Extended Bose–Hubbard model on the honeycomb lattice at filling 1/3

Each site of the infinite honeycomb lattice holds any number of bosons, n = b†b. A site has 3 neighbours.
H = −Σ_⟨ij⟩ K_ij + 4 Σ_⟨ij⟩ n_i n_j + Σ u_i, with K_ij = b_i†b_j + h.c. and u = 15n(n − 1).
Bound e, the lowest energy per site at mean density ⟨n⟩ = 1/3.

Bounds and percentage ranges are rounded outwards (lower ends down, upper ends up). Gaps and other percentages come from the printed numbers.

Anderson's bound writes H as a sum of overlapping cluster Hamiltonians h, each at least its lowest level. A chemical potential handles the density: replacing u by v = u + 3n shifts e by 1. Each h conserves N = Σ n, so small N can be diagonalized (levels at or near the minimum are rounded down, to certified floors). For the tail of large N, h is bounded by a sum of one-site floors, since ±K_ij ≤ n_i + n_j, and n_i n_j ≥ 0.
A bond has h = −K₁₂ + 4n₁n₂ + (1/3)(v₁ + v₂). On |1, 1⟩, |2, 0⟩ (symmetrized) it is [6, −2; −2, 12]. For N = 0…2 the lowest levels are 0, −0.0001, 5.394. For whole n the floor is 5n² − 5n ≥ 0 on each end, so h ≥ 0 for all N. So e ≥ −1 + 3/2 × (−0.0001) ≥ −1.001.

For the star of bonds around a site, let h be 0.39u + 0.12n at the centre, plus the mean of 0.61u − 0.78n − 1.5K + 6n n_centre over its 3 neighbours. For N = 0…4 the lowest levels are 0, −0.9567, −0.908, −0.956, 3.874. For whole n the floor is 5.85n² − 7.23n ≥ 5n − 6.38 on the centre and 3.05n² − 3.81n ≥ 5n − 5.76 on each of 3 tips, so h ≥ 5N − 23.66, which is at least 1.34 from N = 5 on. The stars add up to H with u replaced by u − 0.66n, so e ≥ 0.22 − 0.9567 ≥ −0.737.

Trial states bound e from above. The best Gutzwiller product of one-site states that was found has probabilities P(0), P(1), … ≈ 0.383, 0.616, 0.001, <0.001, … with |⟨b⟩| = 0.51 on 1 of 2 sites, and 0.951, 0.049, <0.001, … with |⟨b⟩| = 0.22 on 1 of 2 sites. From its unrounded amplitudes, on-site energy 0.011, neighbours' interaction 0.183 and hopping −0.338 give e ≤ −0.144. Products of clusters of 2 sites, holding 1/3 of the bonds, give −0.223. Those of 4 sites, holding 1/2 of the bonds, give −0.291.

In the table, a cluster's bonds first have equal weights within a class, each with its share of its ends. Then each u, n, K_ij and n_i n_j gets its own weight. The chemical potential is optimized for every entry. Sectors up to the listed N are certified one by one, on symmetric states, which hold the lowest level by Perron–Frobenius. A double star is a bond and every bond that touches it. A ball of radius 2 has the sites within two steps of one, and their bonds. Gaps from the reweighted bounds to −0.291 are relative to T = 0.584, the size of the hopping energy in the cluster product.
clusters | sites | N ≤ | states in the largest sector | e ≥ (equal) | e ≥ (reweighted) | gap | seconds
bonds | 2 | 24 | 13 | −1.001 | −1.001 | 122% | 0.07
stars | 4 | 5 | 16 | −0.867 | −0.737 | 76% | 0.05
double stars | 6 | 7 | 154 | −0.738 | −0.626 | 57% | 0.2
hexagons | 6 | 7 | 76 | −0.785 | −0.785 | 85% | 0.05
balls of radius 2 | 10 | 16 | 78242 | −0.765 | −0.591 | 51% | 38

Once averaged over the lattice's symmetries, a state has the same ⟨n⟩, ⟨u⟩ and ⟨K⟩ throughout each class, and reweighting exploits that. The optimum of the equally weighted balls of radius 2 has these uncertified averages:
part | averages | its best share of the class's u or K
α: 1 site of degree 3 | ⟨n⟩ = 0.09, ⟨u⟩ = 0.004 | 0.37
β: 3 sites of degree 3 | ⟨n⟩ = 0.47, ⟨u⟩ = 0.001 | 0.53
γ: 6 sites of degree 1 | ⟨n⟩ = 0.25, ⟨u⟩ = 0.0002 | 0.10
3 bonds α–β | ⟨K⟩ = 0.23 | 0.75
6 bonds β–γ | ⟨K⟩ = 0.68 | 0.25
After reweighting, ⟨u⟩ = 0.008 on sites and ⟨K⟩ = 0.48 on bonds. Leaving the weights of n, of u or of the bonds unoptimized gives −0.601, −0.594 or −0.675. With all weights free, also making equivalent sites agree on every P(n) up to n = 4 adds nothing visible. At the reweighted optimum (−0.591) the 10-site cluster has N = 3 and 4 with weights 0.67 and 0.33, and P(n) ≈ 0.667, 0.333, <0.001, … on a site of degree 3, against 0.667, 0.332, 0.001, <0.001, … in the cluster product. Thus −0.591 ≤ e ≤ −0.291, and the Gutzwiller bound is too high by 25% to 77% of T.

With the hopping scaled by s, using reweighted double stars:
s | e ≥ | Gutzwiller e ≤ | its largest |⟨b⟩|
1/4 | −0.135 | −0.007 | 0.47
1/2 | −0.282 | −0.032 | 0.48
3/4 | −0.446 | −0.075 | 0.49
5/4 | −0.820 | −0.251 | 0.54
3/2 | −1.024 | −0.425 | 0.51
2 | −1.451 | −0.825 | 0.52
As e is concave in s, the true hopping energy at s = 1 is at least (−1.451 + 0.291)/1 = −1.16 and at most (−0.291 + 0.135)/0.75 = −0.208.